BeB⁸⁺ at a bond length of 0.8, lowest π state: bounding the electron's mean position along the axis from both sides by a moment bootstrap

An electron moves around two fixed nuclei on the z axis: A, of charge 5, at z = −0.4, and B, of charge 4, at z = 0.4. The boron nucleus is A, not B. The electron's distances are a from A and b from B. E is the lowest level with angular momentum 1 about the z axis. In atomic units, without the constant Coulomb energy between A and B,
  H = −∇²/2 + V, with V = −5/a − 4/b.
Take it as known from a trial state that E ≤ −7.41523. The trial state's other means are not bounds, however. The task is to bound the electron's mean position along the axis in the exact state, without a basis set.

Use the prolate spheroidal coordinates λ = 5(a + b)/4 and μ = 5(a − b)/4, and let p = λ² − μ², so that λ ≥ 1, −1 ≤ μ ≤ 1 and V = 5μ/(2p) − 45λ/(2p). The lowest state is unique and has no nodes beyond those that its symmetry forces, so it is χ times a function of λ and μ, where χ = x + iy. As ∇²χ = 0, ∇²(χf) = χΔf, where Δf = ∇²f + 2∇χ·∇f/χ. Then
  |∇λ|² = 25(λ² − 1)/(4p), |∇μ|² = 25(1 − μ²)/(4p), ∇λ·∇μ = 0, Δλ = 25λ/p, Δμ = −25μ/p.
The quantity to bound is the mean of O = 2λμ/5. In the trial state, which comes from a large variational calculation, this mean is about −0.084 (computed).

Let ψ be the lowest state, ⟨X⟩ the mean of X with weight |ψ|², and g = ∇ ln(ψ/χ). For any function f, ⟨f(H − E)⟩ = 0, which after integrating by parts reads
  ⟨f|g|²/2 + f(V − E) − Δf/4⟩ = 0.
For any vector field Y, integrating by parts gives
  ⟨Y·g + div Y/2⟩ = 0,
where div includes the weight |χ|², so that div(h∇v) = ∇h·∇v + hΔv. Here Y and ∇f must stay bounded near the charges, have no jumps, and grow at most like a power, so that no boundary term is left. The bootstrap keeps a few of these identities, forgets that they come from a wave function, and allows any probability distribution of the configuration and of g that satisfies them. The bound is the most extreme mean of any allowed distribution. An identity that this distribution already satisfies can't improve it alone. One that it violates may not either, if other distributions tie with it. To prove a bound, add the identities with multipliers, so that f and Y become sums. Completing the square in g gives
  ⟨f(V − E) − Δf/4 + div Y/2 − |Y|²/(2f)⟩ ≤ 0, provided that f ≥ 0.
As f ≥ 0, this stays true with E raised to −7.41523. Call the function in these brackets U. Then if O + U ≥ C everywhere, ⟨O⟩ ≥ C, and if O − U ≤ C everywhere, ⟨O⟩ ≤ C. “Proved” means that this was verified rigorously for all configurations by Bernstein subdivision. Proved bounds are rounded outwards. Limits are for ε → 0⁺, and a vanishing probability can still add to a mean that is large there. The distributions are rounded, so they meet even the kept identities only to within about 3% of their terms.

Each round scans a list of 27 simple identities (26 for the upper bound) for single additions, taking each f with its matching Y. It also looks for groups, by adding all the identities up to some degree and, if they gain, dropping the least useful in turn. It sets aside additions that gain too little, are numerically doubtful, or would bring more than 6 new identities or 14 in all. Of the rest it keeps the one with the largest estimate of ln(old gap/new gap)/(n + 1), even if another has a better bound. Here n is the number of identities added, and the gap is to the trial state's mean of O. Any other additions shown are picked afterwards, and only if their bounds are worse and don't nearly tie. The tests on the distributions also come afterwards, and play no part in the choice.

First the lower bound. Start with (1) and (2):
  (1) f = 1: ⟨|g|²⟩/2 + 5⟨μ/p⟩/2 − 45⟨λ/p⟩/2 − E = 0.
  (2) Y = ∇λ: ⟨∇λ·g⟩ + 25⟨λ/p⟩/2 = 0.
No bound is found with these alone, so the search first adds (3):
  (3) f = λ: ⟨λ|g|²⟩/2 − 25⟨λ/p⟩/4 − 45⟨λ²/p⟩/2 + 5⟨λμ/p⟩/2 − E⟨λ⟩ = 0.
With f = 0.06λ − 0.04 and Y = 0.1∇λ, ⟨O⟩ ≥ −1.29 is proved.

Round 1. Some of the candidate identities:
  (4) f = λμ²: ⟨λμ²|g|²⟩/2 − 25⟨λ/p⟩/8 + 75⟨λμ²/p⟩/8 − 45⟨λ²μ²/p⟩/2 + 5⟨λμ³/p⟩/2 − E⟨λμ²⟩ = 0.
  (5) Y = ∇μ: ⟨∇μ·g⟩ − 25⟨μ/p⟩/2 = 0.
  (6) Y = λμ²∇λ: ⟨λμ²∇λ·g⟩ + 125⟨λ²μ²/p⟩/8 − 25⟨μ²/p⟩/8 = 0.
  (7) Y = λ∇μ: ⟨λ∇μ·g⟩ − 25⟨λμ/p⟩/2 = 0.
Adding identities to those kept so far would give (computed):
  (5): ⟨O⟩ ≥ −1.20
  (7): ⟨O⟩ ≥ −1.05
  (4) and (6): ⟨O⟩ ≥ −0.46
Keep (4) and (6). Leaving one of them out would give, for example (computed):
  (4) alone: ⟨O⟩ ≥ −1.05
  (6) alone: ⟨O⟩ ≥ −1.19
With f = −0.015 + 0.02λ + 0.18λμ² and Y = (0.04 + 0.25λμ²)∇λ, ⟨O⟩ ≥ −0.48 is proved.

Round 2. Some of the candidate identities:
  (8) f = μ: ⟨μ|g|²⟩/2 + 25⟨μ/p⟩/4 − 45⟨λμ/p⟩/2 + 5⟨μ²/p⟩/2 − E⟨μ⟩ = 0.
  (9) Y = μ∇λ: ⟨μ∇λ·g⟩ + 25⟨λμ/p⟩/2 = 0.
  (10) Y = μ∇μ: ⟨μ∇μ·g⟩ + 25⟨1/p⟩/8 − 125⟨μ²/p⟩/8 = 0.
  (11) Y = λ∇λ: ⟨λ∇λ·g⟩ + 125⟨λ²/p⟩/8 − 25⟨1/p⟩/8 = 0.
Adding identities to those kept so far would give (computed):
  (7), (8), (9), (10) and (11): ⟨O⟩ ≥ −0.20
  (5): ⟨O⟩ ≥ −0.41
  (9): ⟨O⟩ ≥ −0.46
Keep (7), (8), (9), (10) and (11). Leaving one of them out would give, for example (computed):
  (7), (8), (9) and (10) alone: ⟨O⟩ ≥ −0.28
  (8), (9), (10) and (11) alone: ⟨O⟩ ≥ −0.36
With f = 0.263 + 0.139λ − 0.19μ + 0.01λμ² and Y = (0.45 + 0.2λ − 0.15μ − 0.02λμ²)∇λ + (0.13λ − 0.3μ)∇μ, ⟨O⟩ ≥ −0.211 is proved.
The allowed distribution with the smallest ⟨O⟩ is about this one (computed), which no wave function has:
  probability 0.598 at λ = 1.92, μ = −0.42 (0.60 from A), with g = −1.45∇λ − 0.613∇μ
  probability 0.34 at λ = 1.73, μ = 0.39 (0.54 from B), with g = −1.69∇λ − 0.25∇μ
  probability 0.062 at λ = 1.87, μ = −1 (on the axis, 0.35 from A), with g = −1.28∇λ − 0.742∇μ
  probability 0.27ε at λ = 1/ε + 1, μ = −0.54 (far away, on the side of A), with g = −1.37∇λ − 0.916∇μ

Round 3. Some of the candidate identities, tested on this distribution with E = −7.41523:
  (5) as above.
    Here the left side is −0.696 + 0.621 ≈ −0.075.
  (12) f = λ²: ⟨λ²|g|²⟩/2 + 25⟨1/p⟩/8 − 125⟨λ²/p⟩/8 − 45⟨λ³/p⟩/2 + 5⟨λ²μ/p⟩/2 − E⟨λ²⟩ = 0.
    Here the left side tends to +∞.
  (13) Y = λ²∇λ: ⟨λ²∇λ·g⟩ + 75⟨λ³/p⟩/4 − 25⟨λ/p⟩/4 = 0.
    Here the left side tends to −∞.
  (14) f = μ²: ⟨μ²|g|²⟩/2 − 25⟨1/p⟩/8 + 125⟨μ²/p⟩/8 − 45⟨λμ²/p⟩/2 + 5⟨μ³/p⟩/2 − E⟨μ²⟩ = 0.
    Here the left side is 1.20 − 0.98 + 1.14 − 3.05 − 0.08 + 1.63 ≈ −0.14.
  (15) Y = μ²∇λ: ⟨μ²∇λ·g⟩ + 25⟨λμ²/p⟩/2 = 0.
    Here the left side is −1.61 + 1.70 ≈ 0.09.
  (16) Y = λμ∇λ: ⟨λμ∇λ·g⟩ + 125⟨λ²μ/p⟩/8 − 25⟨μ/p⟩/8 = 0.
    Here the left side is 3.82 − 3.30 + 0.16 ≈ 0.68.
Adding identities to those kept so far would give (computed):
  (5): ⟨O⟩ ≥ −0.196
  (12) and (13): ⟨O⟩ ≥ −0.153
  (14) and (15): ⟨O⟩ ≥ −0.200
  (16): ⟨O⟩ ≥ −0.182
Keep (12) and (13). With f = 0.828 + 0.071λ − 0.34μ + 0.005λ² − 0.009λμ² and Y = (1.088 + 0.2λ − 0.34μ − 0.007λ² − 0.03λμ²)∇λ + (0.16λ − 0.6μ)∇μ, ⟨O⟩ ≥ −0.157 is proved.
The allowed distribution with the smallest ⟨O⟩ is about this one (computed), which no wave function has:
  probability 0.481 at λ = 1.84, μ = 0.32 (0.61 from B), with g = −1.52∇λ − 0.12∇μ
  probability 0.31 at λ = 3.19, μ = −0.52 (1.1 from A), with g = −1.42∇λ − 0.645∇μ
  probability 0.16 at λ = 1.38, μ = −0.66 (0.29 from A), with g = −1.35∇λ − 0.534∇μ
  probability 0.049 at λ = 1.4, μ = 0.1 (0.52 from B), with g = −1.46∇λ − 0.18∇μ

Round 4. Some of the candidate identities, tested on this distribution with E = −7.41523:
  (16) as above.
    Here the left side is 3.00 − 2.17 + 0.12 ≈ 0.95.
  (17) Y = μ²∇μ: ⟨μ²∇μ·g⟩ + 25⟨μ/p⟩/4 − 75⟨μ³/p⟩/4 = 0.
    Here the left side is −0.125 − 0.242 + 0.579 ≈ 0.212.
  (18) f = λμ: ⟨λμ|g|²⟩/2 + 5⟨λμ²/p⟩/2 − 45⟨λ²μ/p⟩/2 − E⟨λμ⟩ = 0.
    Here the left side is −2.10 + 0.30 + 3.12 − 2.74 ≈ −1.42.
  (5) as above.
    Here the left side is −0.424 + 0.485 ≈ 0.061.
Adding identities to those kept so far would give (computed):
  (17): ⟨O⟩ ≥ −0.133
  (16) and (18): ⟨O⟩ ≥ −0.120
  (5): ⟨O⟩ ≥ −0.130
Keep (16) and (18). Leaving one of them out would give, for example (computed):
  (16) alone: ⟨O⟩ ≥ −0.131
  (18) alone: ⟨O⟩ ≥ −0.127
With f = 0.9971 + 0.029λ − 0.116μ + 0.005λ² − 0.094λμ + 0.0045λμ² and Y = (1.277 + 0.15λ − 0.19μ − 0.007λ² − 0.09λμ + 0.005λμ²)∇λ + (0.2λ − 0.56μ)∇μ, ⟨O⟩ ≥ −0.122 is proved.

Now the upper bound. Start with (1) and (2).
No bound is found with these alone, so the search first adds (3).
With f = 0.06λ − 0.03 and Y = 0.1∇λ, ⟨O⟩ ≤ 1.19 is proved.

Round 1. Adding identities to those kept so far would give (computed):
  (7): ⟨O⟩ ≤ 1.02
  (5): ⟨O⟩ ≤ 1.13
  (8) and (9): ⟨O⟩ ≤ 1.11
  (12) and (13): ⟨O⟩ ≤ 1.04
  (10): ⟨O⟩ ≤ 0.40
Keep (10). With f = 0.8 + 0.06λ and Y = 1.3∇λ − 0.6μ∇μ, ⟨O⟩ ≤ 0.41 is proved.
The allowed distribution with the largest ⟨O⟩ is about this one (computed), which no wave function has:
  probability 0.61 at λ = 1.59, μ = −0.29 (0.52 from A), with g = −1.45∇λ − 0.19∇μ
  probability 0.39 at λ = 3.2, μ = 1 (on the axis, 0.88 from B), with g = −1.31∇λ + 0.605∇μ

Round 2. Some of the candidate identities, tested on this distribution with E = −7.41523:
  (9) as above.
    Here the left side is −2.19 + 0.25 ≈ −1.94.
  (8) as above.
    Here the left side is 1.36 − 0.19 − 0.45 + 0.16 + 1.58 ≈ 2.46.
  (11) as above.
    Here the left side is −15.7 + 16.6 − 0.9 ≈ 0.0.
Adding identities to those kept so far would give (computed):
  (9): ⟨O⟩ ≤ 0.31
  (8) and (11): ⟨O⟩ ≤ 0.15
Keep (8) and (11). Leaving one of them out would give, for example (computed):
  (8) alone: ⟨O⟩ ≤ 0.26
  (11) alone: no gain (meaning under about 1% of what is left to gain)
With f = 0.34 + 0.16λ + 0.12μ and Y = (0.6 + 0.2λ)∇λ − 0.35μ∇μ, ⟨O⟩ ≤ 0.17 is proved.
The allowed distribution with the largest ⟨O⟩ is about this one (computed), which no wave function has:
  probability 0.49 at λ = 1.83, μ = −0.45 (0.55 from A), with g = −1.67∇λ − 0.27∇μ
  probability 0.36 at λ = 1.71, μ = 0.25 (0.58 from B), with g = −1.46∇λ + 0.14∇μ
  probability 0.15 at λ = 2.42, μ = 1 (on the axis, 0.57 from B), with g = −1.28∇λ + 0.413∇μ
  probability 0.27ε at λ = 1/ε + 1, μ = 1 (far away, on the axis, on the side of B), with g = −1.25∇λ

Round 3. Some of the candidate identities, tested on this distribution with E = −7.41523:
  (5) as above.
    Here the left side is −0.106 + 0.097 ≈ −0.009.
  (12) as above.
    Here the left side tends to +∞.
  (18) as above.
    Here the left side is 1.22 + 0.36 − 0.86 + 2.84 ≈ 3.56.
  (16) as above.
    Here the left side is −2.81 + 0.60 + 0.02 ≈ −2.19.
  (13) as above.
    Here the left side tends to −∞.
Adding identities to those kept so far would give (computed):
  (5): no gain
  (16) and (18): ⟨O⟩ ≤ 0.065
  (12) and (13): ⟨O⟩ ≤ 0.025
Keep (12) and (13). Leaving one of them out would give, for example (computed):
  (12) alone: ⟨O⟩ ≤ 0.037
With f = 1.238 − 0.335λ + 0.155μ + 0.058λ² and Y = (1.43 − 0.3λ + 0.06λ²)∇λ − 0.43μ∇μ, ⟨O⟩ ≤ 0.028 is proved.
The allowed distribution with the largest ⟨O⟩ is about this one (computed), which no wave function has:
  probability 0.41 at λ = 1.52, μ = −0.34 (0.47 from A), with g = −1.37∇λ − 0.18∇μ
  probability 0.22 at λ = 1.9, μ = 0.43 (0.59 from B), with g = −1.23∇λ + 0.21∇μ
  probability 0.21 at λ = 2.77, μ = −0.79 (0.79 from A), with g = −1.67∇λ − 0.537∇μ
  probability 0.16 at λ = 3.54, μ = 1 (on the axis, 1.0 from B), with g = −1.2∇λ + 0.46∇μ

Round 4. Some of the candidate identities, tested on this distribution with E = −7.41523:
  (19) Y = λ²∇μ: ⟨λ²∇μ·g⟩ − 25⟨λ²μ/p⟩/2 = 0.
    Here the left side is −0.470 + 0.672 ≈ 0.202.
  (20) f = λ²μ: ⟨λ²μ|g|²⟩/2 + 25⟨μ/p⟩/8 − 75⟨λ²μ/p⟩/8 − 45⟨λ³μ/p⟩/2 + 5⟨λ²μ²/p⟩/2 − E⟨λ²μ⟩ = 0.
    Here the left side is −1.44 − 0.14 + 0.50 − 1.84 + 1.02 + 5.57 ≈ 3.67.
  (21) Y = λ²μ∇λ: ⟨λ²μ∇λ·g⟩ + 75⟨λ³μ/p⟩/4 − 25⟨λμ/p⟩/4 = 0.
    Here the left side is −2.81 + 1.53 + 0.38 ≈ −0.90.
  (5) as above.
    Here the left side is −0.155 + 0.569 ≈ 0.414.
  (7) as above.
    Here the left side is −0.256 + 0.752 ≈ 0.496.
  (9) as above.
    Here the left side is 0.598 − 0.752 ≈ −0.154.
Adding identities to those kept so far would give (computed):
  (19): no gain
  (20) and (21): ⟨O⟩ ≤ −0.006
  (5): ⟨O⟩ ≤ 0.012
  (7): ⟨O⟩ ≤ 0.017
  (9): ⟨O⟩ ≤ 0.021
Keep (20) and (21). Leaving one of them out would give, for example (computed):
  (20) alone: ⟨O⟩ ≤ 0.023
  (21) alone: no gain
With f = 0.913 − 0.198λ + 0.1μ + 0.04λ² + 0.027λ²μ and Y = (1.08 − 0.16λ + 0.043λ² + 0.04λ²μ)∇λ − 0.342μ∇μ, ⟨O⟩ ≤ −0.003 is proved.

Together, −0.122 ≤ ⟨O⟩ ≤ −0.003.